Two strictly correlated electrons in a power-law dot with a power-law core

In the continuous plane, two electrons have a density ρ that is the sum of a part ∝ (1 + r²/4)⁻⁵, holding 0.5, and a part ∝ (1 + r²/36)⁻⁴, holding 1.5. Pairs at distance d repel with w = 1/d. V is the least mean repulsion of any plan, a joint distribution of the two positions with density ρ.

Bounds on the repulsion are rounded outwards (lower ones down, upper ones up). Gaps come from the printed numbers.

The distance is at most r₁ + r₂, with equality on opposite sides of the centre. Its mean is therefore at most ∫rρ ≈ 0.5·0.9817 + 1.5·3.534 ≈ 5.792, and as w is falling and convex, V ≥ w(∫rρ) ≥ 0.172. Placing the second electron at −r₁ gives V ≤ ∫ρ/(4r) ≤ 0.399. Convexity also makes it best to match small radii with large ones, since swapping partners brings two distances closer together whenever one pair has both larger radii. With N(r) the mean number within r, the optimal plan has N(r₁) = t and N(r₂) = 2 − t, for t uniform in (0, 1). The two radii meet at r = 2.33.

To bound its energy, cut t into K equal slices. Since w is convex, a pair's mean repulsion in a slice is at least w at its mean distance (Jensen), and at most the chord of w there, drawn across all distances that the positions' ranges allow (w at the least, if they are unbounded). For K = 5, with the chords from unrounded radii:
t | inner radius | outer radius | mean distance | repulsion ≥ | ≤
0 to 0.2 | 0 to 0.619 | 5.87 to ∞ | 0.398 + 8.00 | 0.1190 | 0.1704
0.2 to 0.4 | 0.619 to 0.975 | 4.47 to 5.87 | 0.7978 + 5.093 | 0.1697 | 0.1736
0.4 to 0.6 | 0.975 to 1.36 | 3.59 to 4.47 | 1.16 + 4.01 | 0.1934 | 0.1964
0.6 to 0.8 | 1.36 to 1.81 | 2.91 to 3.59 | 1.580 + 3.242 | 0.2073 | 0.2103
0.8 to 1 | 1.81 to 2.33 | 2.33 to 2.91 | 2.066 + 2.617 | 0.2135 | 0.2166

Averaging over the slices, with the last upper bound standing for V in gap/V:
K | V ≥ | V ≤ | gap/V | time
1 | 0.172 | 0.429 | 141% | <0.01 s
2 | 0.177 | 0.239 | 34% | <0.01 s
5 | 0.18058 | 0.19346 | 7.1% | 0.01 s
20 | 0.18171 | 0.18330 | 0.87% | 0.04 s
100 | 0.181896 | 0.182074 | 0.098% | 0.2 s
500 | 0.1819192 | 0.1819425 | 0.013% | 1 s

The dual certificate is the Kantorovich potential u, with u′(r) = w′(r + f), where f is the partner's radius, and u(∞) = 0. Then u(r₁) + u(r₂) − w(d) is greatest on the plan, where it equals 0.366, so V = ∫ρu − 0.366. Uncertified values:
r | N(r) | f | w(r + f) | u(r) | u(f)
0.13 | 0.010 | 12.3 | 0.080 | 0.366 | 0.081
0.29 | 0.050 | 8.69 | 0.111 | 0.364 | 0.113
0.52 | 0.148 | 6.47 | 0.143 | 0.361 | 0.149
0.8 | 0.301 | 5.05 | 0.171 | 0.354 | 0.184
1.1 | 0.468 | 4.14 | 0.191 | 0.344 | 0.214
1.4 | 0.619 | 3.52 | 0.203 | 0.332 | 0.238
1.7 | 0.753 | 3.06 | 0.210 | 0.319 | 0.257
2.1 | 0.914 | 2.57 | 0.214 | 0.301 | 0.279
2.5 | 1.060 | 2.17 | 0.214 | 0.283 | 0.298
3.2 | 1.289 | 1.60 | 0.208 | 0.251 | 0.323
4.5 | 1.606 | 0.964 | 0.183 | 0.201 | 0.348
6.4 | 1.846 | 0.530 | 0.144 | 0.150 | 0.360